Barta's bound for the XXZ model on a polyhedron of 20 triangles and 1 quadrilateral

For 13 spins 1/2, H = Σ (−SᵢˣSⱼˣ − SᵢʸSⱼʸ + 2 SᵢᶻSⱼᶻ) over 32 bonds: the path 1–2–…–13, 1–3, 1–8, 1–9, 2–6, 2–7, 2–8, 3–5, 3–9, 4–9, 4–11, 5–11, 5–13, 6–12, 6–13, 7–12, 8–10, 8–12, 9–11, 10–12, 11–13. Bound the lowest energy E with total Sᶻ = 1/2, and the step from E to the lowest energy with Sᶻ = 3/2.

Bounds are rounded outwards (lower ones down, upper ones up) unless marked “about”, and the stars' minima are rounded down. Errors and the step's range come from the printed bounds.

Every exchange element is −1/2, though the graph has odd loops, so E ≥ min Hψ/ψ for any ψ > 0 on the 1716 configurations with 6 spins down. If a counts antiparallel bonds, ψ = 1 has Hψ/ψ = 16 − 1.5a. As a is at most 22 and averages 32×2×6×7/(13×12) = 224/13, −17 ≤ E ≤ −9.846.

Take ψ = tᵃ with t = 1.29. Exchanging an antiparallel bond's spins adds −½t^(the change in a) to the diagonal energy. The worst configuration at each a:
a | configurations | down spins of the worst | Hψ/ψ
22 | 34 | {2,5,8,9,11,12} | −6 − ½(4 + 2t⁻¹ + 10t⁻² + 4t⁻³ + 2t⁻⁴) ≥ −13.073
21 | 52 | {2,5,6,8,9,11} | −5 − ½(t + 4 + 7t⁻¹ + 9t⁻²) ≥ −13.063
20 | 168 | {2,5,7,8,9,11} | −4 − ½(2t² + t + 6 + 3t⁻¹ + 7t⁻² + t⁻³) ≥ −12.809
19 | 272 | {2,4,5,6,8,10} | −3 − ½(5t + 10 + 3t⁻¹ + t⁻²) ≥ −12.689
18 | 338 | {1,5,6,8,9,10} | −2 − ½(6t² + 4t + 6t⁻¹ + 2t⁻²) ≥ −12.499
17 | 288 | {2,4,7,9,10,11} | −1 − ½(t⁴ + 2t³ + 3t² + 3t + 4 + t⁻¹ + 2t⁻² + t⁻³) ≥ −12.184
16 | 202 | {4,7,8,9,11,12} | −½(8t³ + 4t² + 4t⁻²) ≥ −13.117
15 | 148 | {2,3,4,5,7,8} | 1 − ½(2t⁴ + 3t³ + 4t² + 3t + 2 + t⁻²) ≥ −11.553
14 | 84 | {4,7…11} | 2 − ½(t⁵ + 2t⁴ + 5t³ + 2t² + t + 2 + t⁻²) ≥ −11.532
13 | 68 | {1,2,4,7,8,9} | 3 − ½(t⁶ + 4t⁴ + 2t³ + 2t² + t + 1 + t⁻¹ + t⁻³) ≥ −10.419
12 | 38 | {2…7} | 4 − ½(4t⁵ + 4t⁴ + 4t³) ≥ −12.977
11 | 12 | {1,3,4,8,9,10} | 5 − ½(t⁶ + 4t⁴ + 2t³ + 3t² + t) ≥ −8.131
10 | 12 | {1,2,3,8,9,10} | 6 − ½(4t⁶ + 4t⁴ + 2t³) ≥ −10.902
So E ≥ −13.117. Raising t worsens the row a = 16, and lowering it a = 22. Numerically, those values of a hold 2.2% and 14% of the true state's weight.

For comparison, a star of d bonds with Sᶻ = m has its lowest level at −Δ/4 − ½√((d+1)²/4 + (Δ² − 1)m²) if |m| ≤ (d − 1)/2, where Δ = 2 is the zz coupling. Its polarized states, at Δd/4, lie higher. H is half the sum of the stars of 4, 5 and 6 bonds around every site, with the minima −0.5 − ½√(2.5² + 3×1.5²), −0.5 − ½√(3² + 3×2²) and −0.5 − ½√(3.5² + 3×2.5²), so E ≥ ½(−5×2.303 − 4×2.792 − 4×3.284) = −17.9095.

The eigenvector certifies −11.94096 ≤ E ≤ −11.94095. Barta's and Rayleigh's bounds, each optimized, with parameters counted after symmetry and errors relative to that upper end:
  tᵃ (1 parameter): −13.085 (9.6%) and −11.858 (0.69%)
  a factor per bond and site (9 parameters): −12.612 (5.6%) and −11.897 (0.37%)
  + pairs at distance 2 (15 parameters): −12.461 (4.4%) and −11.928 (0.11%)
  + all pairs (15 parameters): −12.461 (4.4%) and −11.928 (0.11%)
Rayleigh's best t is about 1.344, and at its unrounded value Barta's bound is about −16.1.

With 5 spins down, such functions give [−11.28, −10.798]. So by them alone the step lies between −11.28 + 11.928 = 0.648 and −10.798 + 12.461 = 1.663. That sector's eigenvector certifies [−10.81403, −10.81402], and the two eigenvectors narrow the difference to [1.12692, 1.12694].